Temple's inequality by Wick ordering in two dimensions

(a) A particle in two dimensions has H = −∇² + V with V = x⁴/4 + y⁴/2 + xy²/5 + x² (ħ²/2m = 1). E₀ is its lowest energy. Enclose E₀ from the mean and variance of H in a Gaussian.
(b) As in (a), with V = x⁴/4 + y⁴/2 + xy²/5 + x² + y².
(c) As in (a), with V = x⁴/4 + y⁴/2 + xy²/5 + x² + 4y².

Bounds are rounded outwards (lower ones down, upper ones up), and energy variances are rounded up. Gaps and percentages come from the rounded numbers as printed.

(a) The ground state is unchanged by every reversal of coordinates that keeps V; let E₁ be the next such level. With V₀ = 25x²/16 + 9y²/16,
  V − V₀ = (1/4)(x² − 61/40)² + (1/2)(y² + x/5 − 9/16)² + (9/50)(x + 5/16)² − 2423/3200
V₀'s first such excited state is the one that grows as x times its Gaussian, at 5/4 + 3/4 + 5/2 = 9/2, so E₁ ≥ 9/2 − 2423/3200 > 37/10 = ρ. If E₁ ≥ ρ, then (H − E₀)(H − ρ) ≥ 0, so a state of mean energy η < ρ and variance σ² gives Temple's bounds η − σ²/(ρ − η) ≤ E₀ ≤ η.

If a Gaussian φ² gives x the variance α, the Wick powers :x²: = x² − α, :x³: = x³ − 3αx and :x⁴: = x⁴ − 6αx² + 3α² are orthogonal, with ⟨(:xⁿ:)²⟩ = n!αⁿ. Mixed powers are their products. In them, the constant term of Hφ/φ is η and the rest gives σ².

Take φ = e^(−x²/2 − y²/2), with variances (1/2, 1/2). Then
  Hφ/φ = x⁴/4 + y⁴/2 + xy²/5 − y² + 2
    = (1/4):x⁴: + (1/2):y⁴: + (1/5):xy²: + (3/4):x²: + (1/2):y²: + (1/10):x: + 33/16
  σ² = (1/4)²(3/2) + (1/2)²(3/2) + (1/5)²(1/4) + (3/4)²(1/2) + (1/2)²(1/2) + (1/10)²(1/2) ≤ 0.89
with 42% of that from :y⁴:. So η = 33/16 and E₀ ≥ 33/16 − 0.89/(37/10 − 33/16) = 15919/10480 > 1.518.

Take φ = e^(−5x²/8 − 5y²/8), with variances (2/5, 2/5). Then
  Hφ/φ = x⁴/4 + y⁴/2 + xy²/5 − 9x²/16 − 25y²/16 + 5/2
    = (1/4):x⁴: + (1/2):y⁴: + (1/5):xy²: + (3/80):x²: − (29/80):y²: + (2/25):x: + 201/100
  σ² = (1/4)²(384/625) + (1/2)²(384/625) + (1/5)²(16/125) + (3/80)²(8/25) + (29/80)²(8/25) + (2/25)²(2/5) ≤ 0.243
with 63% of that from :y⁴:. So η = 201/100 and E₀ ≥ 201/100 − 0.243/(37/10 − 201/100) = 31539/16900 > 1.866.

So 1.866 ≤ E₀ ≤ 2.010, a gap of 7.3% of the zero-point energy. Numerically (uncertified) E₀ ≈ 1.9814. On the same scale the lower bounds 1.518 and 1.866 miss it by 23% and 5.8%, and the upper bounds 2.063 and 2.010 by 4.1% and 1.4%.

(b) With V₀ = 16x²/9 + y²,
  V − V₀ = (1/4)(x² − 2y²/5 − 14/9)² + (23/50)(y² − 5/9)² + (1/5)(xy + y/2)² + 3y²/20 − 121/162
V₀'s first such excited state is the one that grows as x times its Gaussian, at 4/3 + 1 + 8/3 = 5, so E₁ ≥ 5 − 121/162 > 21/5 = ρ.

Take φ = e^(−3x²/4 − 3y²/4), with variances (1/3, 1/3). Then
  Hφ/φ = x⁴/4 + y⁴/2 + xy²/5 − 5x²/4 − 5y²/4 + 3
    = (1/4):x⁴: + (1/2):y⁴: + (1/5):xy²: − (3/4):x²: − (1/4):y²: + (1/15):x: + 29/12
  σ² = (1/4)²(8/27) + (1/2)²(8/27) + (1/5)²(2/27) + (3/4)²(2/9) + (1/4)²(2/9) + (1/15)²(1/3) ≤ 0.236
with 53% of that from :x²:. So η = 29/12 and E₀ ≥ 29/12 − 0.236/(21/5 − 29/12) = 73327/32100 > 2.284.

Take φ = e^(−5x²/8 − 3y²/4), with variances (2/5, 1/3). Then
  Hφ/φ = x⁴/4 + y⁴/2 + xy²/5 − 9x²/16 − 5y²/4 + 11/4
    = (1/4):x⁴: + (1/2):y⁴: + (1/5):xy²: + (3/80):x²: − (1/4):y²: + (1/15):x: + 479/200
  σ² = (1/4)²(384/625) + (1/2)²(8/27) + (1/5)²(4/45) + (3/80)²(8/25) + (1/4)²(2/9) + (1/15)²(2/5) ≤ 0.133
with 56% of that from :y⁴:. So η = 479/200 and E₀ ≥ 479/200 − 0.133/(21/5 − 479/200) = 8821/3800 > 2.321.

So 2.321 ≤ E₀ ≤ 2.395, a gap of 3.1% of the zero-point energy. Numerically (uncertified) E₀ ≈ 2.3825. On the same scale the lower bounds 2.284 and 2.321 miss it by 4.1% and 2.6%, and the upper bounds 2.417 and 2.395 by 1.4% and 0.52%.

(c) With V₀ = 16x²/9 + 4y²,
  V − V₀ = (1/4)(x² − 2y²/5 − 14/9)² + (23/50)(y² − 5/9)² + (1/5)(xy + y/2)² + 3y²/20 − 121/162
V₀'s first such excited state is the one that grows as x times its Gaussian, at 4/3 + 2 + 8/3 = 6, so E₁ ≥ 6 − 121/162 > 26/5 = ρ.

Take φ = e^(−3x²/4 − y²), with variances (1/3, 1/4). Then
  Hφ/φ = x⁴/4 + y⁴/2 + xy²/5 − 5x²/4 + 7/2
    = (1/4):x⁴: + (1/2):y⁴: + (1/5):xy²: − (3/4):x²: + (3/4):y²: + (1/20):x: + 313/96
  σ² = (1/4)²(8/27) + (1/2)²(3/32) + (1/5)²(1/24) + (3/4)²(2/9) + (3/4)²(1/8) + (1/20)²(1/3) ≤ 0.24
with 52% of that from :x²:. So η = 313/96 and E₀ ≥ 313/96 − 0.24/(26/5 − 313/96) > 3.136.

Take φ = e^(−2x²/3 − 13y²/12), with variances (3/8, 3/13). Then
  Hφ/φ = x⁴/4 + y⁴/2 + xy²/5 − 7x²/9 − 25y²/36 + 7/2
    = (1/4):x⁴: + (1/2):y⁴: + (1/5):xy²: − (31/144):x²: − (1/468):y²: + (3/65):x: + 139891/43264
  σ² = (1/4)²(243/512) + (1/2)²(1944/28561) + (1/5)²(27/676) + (31/144)²(9/32) + (1/468)²(18/169) + (3/65)²(3/8) ≤ 0.0622
with 48% of that from :x⁴:. So η = 139891/43264 and E₀ ≥ 139891/43264 − 0.0622/(26/5 − 139891/43264) > 3.201.

So 3.201 ≤ E₀ ≤ 3.234, a gap of 1.0% of the zero-point energy. Numerically (uncertified) E₀ ≈ 3.2268. On the same scale the lower bounds 3.136 and 3.201 miss it by 2.8% and 0.80%, and the upper bounds 3.261 and 3.234 by 1.1% and 0.22%.